Necessary and sufficient conditions for the well r²e^(−r) + 4e^(−3r) to bind

In the continuum in three dimensions, H = −∇² − g v(r) (ħ = 1, mass ½), with v(r) = r²e^(−r) + 4e^(−3r). For angular momenta ℓ = 0, 1, 2, 4, 6, 7 and 8, bound the coupling at which the first bound state appears.

Bounds and their coefficients are rounded outwards (lower bounds down, sufficient couplings up). The table of lower bounds and the errors come from the printed numbers.

With t = ln r and λ = ℓ + ½, a sector binds exactly when some w(t), which stands for √r times the radial function, has ∫(w′² + λ²w²) dt < g∫q w² dt, where q = r²v. Hölder's inequality and the sharp Sobolev inequality on the line then require g^p I(p) ≥ C(2λ)^(2p−1), with I(p) = ∫q^p dt and C = p^p Γ(p)²/((p − 1)^(p−1) Γ(2p)) (Glaser–Martin–Grosse–Thirring). p = 1 is Bargmann's condition.

I(1) = ∫ [r³e^(−r) + 4r e^(−3r)] dr = 6 + 4/9 = 58/9 ≈ 6.44444, so g ≥ 9λ/29
I(5/4) = ∫ r^(3/2) (r²e^(−r) + 4e^(−3r))^(5/4) dr ≈ 8.23338, so g ≥ 0.47741λ^(6/5)
I(3/2) = ∫ r²(r²e^(−r) + 4e^(−3r))^(3/2) dr ≈ 10.8621, so g ≥ 0.52068λ^(4/3)
I(2) = ∫ [r⁷e^(−2r) + 8r⁵e^(−4r) + 16r³e^(−6r)] dr = 315/16 + 15/64 + 2/27 = 34553/1728 ≈ 19.9959, so g ≥ 0.51645λ^(3/2)
I(3) = ∫ [r¹¹e^(−3r) + 12r⁹e^(−5r) + 48r⁷e^(−7r) + 64r⁵e^(−9r)] dr = 492800/6561 + 870912/1953125 + 34560/823543 + 2560/177147 ≈ 75.6128, so g ≥ 0.45664λ^(5/3)
I(4) = ∫ [r¹⁵e^(−4r) + 16r¹³e^(−6r) + 96r¹¹e^(−8r) + 256r⁹e^(−10r) + 256r⁷e^(−12r)] dr ≈ 305.806, so g ≥ 0.41032λ^(7/4)
I(6) = ∫ [r²³e^(−6r) + 24r²¹e^(−8r) + 240r¹⁹e^(−10r) + 1280r¹⁷e^(−12r) + 3840r¹⁵e^(−14r) + 6144r¹³e^(−16r) + 4096r¹¹e^(−18r)] dr ≈ 5472.80, so g ≥ 0.35541λ^(11/6)
p → ∞ is Hardy's bound. q peaks at r ≈ 4.00, where dq/dr = −r³(r − 4)e^(−r) − 4r(3r − 2)e^(−3r) vanishes, and q ≤ 4.6892 gives g ≥ 0.21325λ².

The resulting lower bounds on g are:
ℓ | p = 1 | 5/4 | 3/2 | 2 | 3 | 4 | 6 | ∞
0 | 0.155 | 0.2078 | 0.2066 | 0.182 | 0.143 | 0.121 | 0.0997 | 0.0533
1 | 0.465 | 0.776 | 0.894 | 0.9487 | 0.897 | 0.834 | 0.747 | 0.479
2 | 0.775 | 1.43 | 1.76 | 2.041 | 2.102 | 2.039 | 1.90 | 1.33
4 | 1.39 | 2.90 | 3.86 | 4.93 | 5.60 | 5.7048 | 5.60 | 4.31
6 | 2.01 | 4.51 | 6.31 | 8.55 | 10.33 | 10.85 | 10.991 | 9.00
7 | 2.32 | 5.35 | 7.64 | 10.6 | 13.1 | 13.94 | 14.289 | 11.9
8 | 2.63 | 6.22 | 9.03 | 12.7 | 16.1 | 17.36 | 17.974 | 15.4

Martin's s-wave condition is g² ∫v dr ∫r²v dr ≥ 1. Here ∫v dr = 2 + 4/3 = 10/3 ≈ 3.33333 and ∫r²v dr = 24 + 8/27 = 656/27 ≈ 24.2963, so g ≥ 0.111.

Any trial w gives a sufficient coupling, the left side's integral over the right's. Calogero's has a kink at r = R, and the Sobolev optimizers are smooth.
ℓ = 0: √min(r/R, R/r) with R = 3.7 gives 1/4.2211, or 0.237. √sech(ln(r/3.5)) gives (3π/8)/5.51550, or 0.2136.
ℓ = 1: min(r/R, R/r)^(3/2) with R = 3.8 gives 3/2.4273, or 1.236. sech(3 ln(r/3.7)/2) gives 4/4.19191, or 0.95422.
ℓ = 2: min(r/R, R/r)^(5/2) with R = 3.9 gives 5/1.6625, or 3.01. sech²(5 ln(r/3.8)/4) gives 8/3.76799, or 2.1232.
ℓ = 4: min(r/R, R/r)^(9/2) with R = 4 gives 9/0.99668, or 9.03. sech³(3 ln(r/3.9)/2) gives (576/35)/2.88047, or 5.7134.
ℓ = 6: min(r/R, R/r)^(13/2) with R = 4 gives 13/0.70541, or 18.5. sech⁵(13 ln(r/3.9)/10) gives (6656/231)/2.61435, or 11.022.
ℓ = 7: min(r/R, R/r)^(15/2) with R = 4 gives 15/0.61465, or 24.5. sech⁵(3 ln(r/3.9)/2) gives (2560/77)/2.324995, or 14.2998.
ℓ = 8: min(r/R, R/r)^(17/2) with R = 4 gives 17/0.54433, or 31.3. sech⁵(17 ln(r/3.9)/10) gives (8704/231)/2.08886, or 18.039.

A validated node count gives the true thresholds, and relative errors are measured from the middle of its interval. The table has them for the better upper bound and for the best finite p above. Its last columns share out the latter's loss, unless that is negligible, between the two inequalities, in the true state (uncertified).
ℓ | between | upper bound's error | p | its error | Hölder's share | Sobolev's
0 | 0.21156 and 0.21157 | 0.96% | 5/4 | 1.8% | 80% | 20%
1 | 0.953297 and 0.953298 | 0.097% | 2 | 0.48% | 85% | 15%
2 | 2.11538 and 2.11539 | 0.37% | 3 | 0.63% | 65% | 35%
4 | 5.71086 and 5.71087 | 0.044% | 4 | 0.11% | 75% | 25%
6 | 11.0083 and 11.0084 | 0.12% | 6 | 0.16% | 59% | 41%
7 | 14.29621 and 14.29622 | 0.025% | 6 | 0.050% | 70% | 30%
8 | 18.0103 and 18.0104 | 0.16% | 6 | 0.20% | 57% | 43%